Density-matrix conditions for a star with 4 arms in the Hubbard model

The five sites have one orbital each, and the four bonds are 1–2, 1–3, 1–4 and 1–5. The Hamiltonian is H = −t Σ hᵢⱼ + U Σ nᵢ↑nᵢ↓, where hᵢⱼ = Σσ (c†ᵢσ cⱼσ + h.c.) hops along a bond. Here t = 1 and U = 6, so energies are in units of t.

We bound E₀, the lowest energy of this finite lattice model with four electrons and any spin, by minimizing ⟨H⟩ under conditions that every two-electron density matrix obeys. The dual solutions are verified in interval arithmetic.

Bounds are rounded outwards (lower ones down, upper ones up). Gaps, gains and their percentages come from the printed numbers, and those marked ≤ are rounded up.

The one-electron levels are ±2 and 0 (three times), so four free electrons leave an open shell, with two in the three orbitals at 0. The best determinant found, which breaks spin symmetry with |n↑ − n↓| up to 0.84, gives E₀ ≤ −2.256 and a numerical eigenvector of spin 0 over 100 determinants gives E₀ ≤ −2.617, a correlation energy of 0.361.

Averaged over spin rotations and the 24 permutations of the sites that preserve H, the one- and two-electron density matrices have 26 distinct entries, which fix ⟨H⟩ and are tied by ⟨Σnᵢ⟩ = 4 and ⟨c†c(Σnᵢ − 4)⟩ = 0. Condition D asks for ⟨A†A⟩ ≥ 0 for every combination A of products cc, which gives blocks of 15 singlet and 10 triplet pairs. Alone, it lets all 6 electron pairs take the ground state of two electrons with the one-body terms divided by 3. That energy is at least −0.9010 for a singlet and −0.6667 for a triplet, so E₀ ≥ 6×(−0.9010) = −5.4060. This puts 3.46 electrons in one orbital.

Q does the same for c†c†, and G for c†c less a constant, with 25 charge and 25 spin operators. T1 and T2 ask for ⟨A†A + AA†⟩ ≥ 0 with A made of ccc or of c†cc, in which three-electron terms cancel; T2 has 125 spin-½ and 50 spin-3/2 operators. Symmetry splits the blocks further.

conditions | largest block | seconds | E₀ ≥ | gap/correlation energy
DQ | 6 | 0.04 | −3.116 | 138%
DG | 7 | 0.05 | −2.790 | 48%
DQG | 7 | 0.07 | −2.761 | 40%
DQG + T1 | 10 | 0.09 | −2.699 | 23%
DQG + T2 terms within a bond | 8 | 0.07 | −2.761 | 40%
DQG + T2 terms on any two sites | 17 | 0.1 | −2.726 | 30%
DQG + T1 + T2 | 32 | 0.2 | −2.648 | 8.6%

The optima found violate the missing conditions by these lowest eigenvalues, for A with a unit vector of coefficients over distinct products of spin orbitals.

optimum | Q (singlet, triplet) | G (charge, spin) | T1 (spin ½, 3/2) | T2 (spin ½, 3/2)
D | −0.83, −0.83 | −0.59, −3.5 | −0.90, −0.89 | −3.5, −3.5
DQ | imposed | −0.091, −0.16 | −0.062, −0.052 | −0.16, −0.23
DG | −0.068, ≥ 0 | imposed | −0.083, ≥ 0 | −0.050, −0.011
DQG | imposed | imposed | −0.015, ≥ 0 | −0.033, −0.056
DQG + T1 | imposed | imposed | imposed | −0.024, −0.067

A most violated T2 operator at the DQG optimum has 0%, 29% and 71% of its weight on one, two and three sites. Of the 0.113 that T1 and T2 gain together, T1 alone brings 55% and T2 within bonds 0%. Taking one block out of DQG lowers its unrounded bound by 1.247 for D's singlets, 0.224 for G's spin block, 0.044 for G's charge block, 0.030 for Q's singlets and 0.022 for D's triplets, and by under 0.001 for Q's triplets. Some of the uncertified optimal moments compare with the symmetry-averaged trial state's as follows.

moment | DQ | DQG | all five | trial state
⟨n₁⟩ | 0.784 | 0.721 | 0.704 | 0.686
⟨n₂⟩ | 0.804 | 0.820 | 0.824 | 0.828
⟨n₁↑n₁↓⟩ | 0.026 | 0.045 | 0.052 | 0.051
⟨n₂↑n₂↓⟩ | 0.003 | 0.005 | 0.007 | 0.007
⟨h₁₂⟩ | 0.836 | 0.787 | 0.783 | 0.775
⟨S₁·S₂⟩ | −0.244 | −0.145 | −0.123 | −0.110
natural occupation 1 | 1.819 | 1.709 | 1.666 | 1.635
natural occupation 2 | 0.691 | 0.733 | 0.756 | 0.771
natural occupation 3 | 0.691 | 0.733 | 0.756 | 0.771
natural occupation 4 | 0.691 | 0.733 | 0.756 | 0.771

As the electron number N varies, the first three rungs give these lower bounds.

N | best determinant | trial spin | E₀ ≤ | DQ | DG | DQG | last gap/correlation energy
2 | −2.48699 | 0 | −3.06257 | −3.06258 | −3.06258 | −3.06258 | ≤0.01%
3 | −2.356 | 1/2 | −2.819 | −3.267 | −2.938 | −2.938 | 26%
4 | −2.256 | 0 | −2.617 | −3.116 | −2.790 | −2.761 | 40%
5 | −1.275 | 3/2 | −1.494 | −1.953 | −1.672 | −1.650 | 71%
6 | 3.744 | 0 | 3.383 | 2.884 | 1.946 | 3.239 | 40%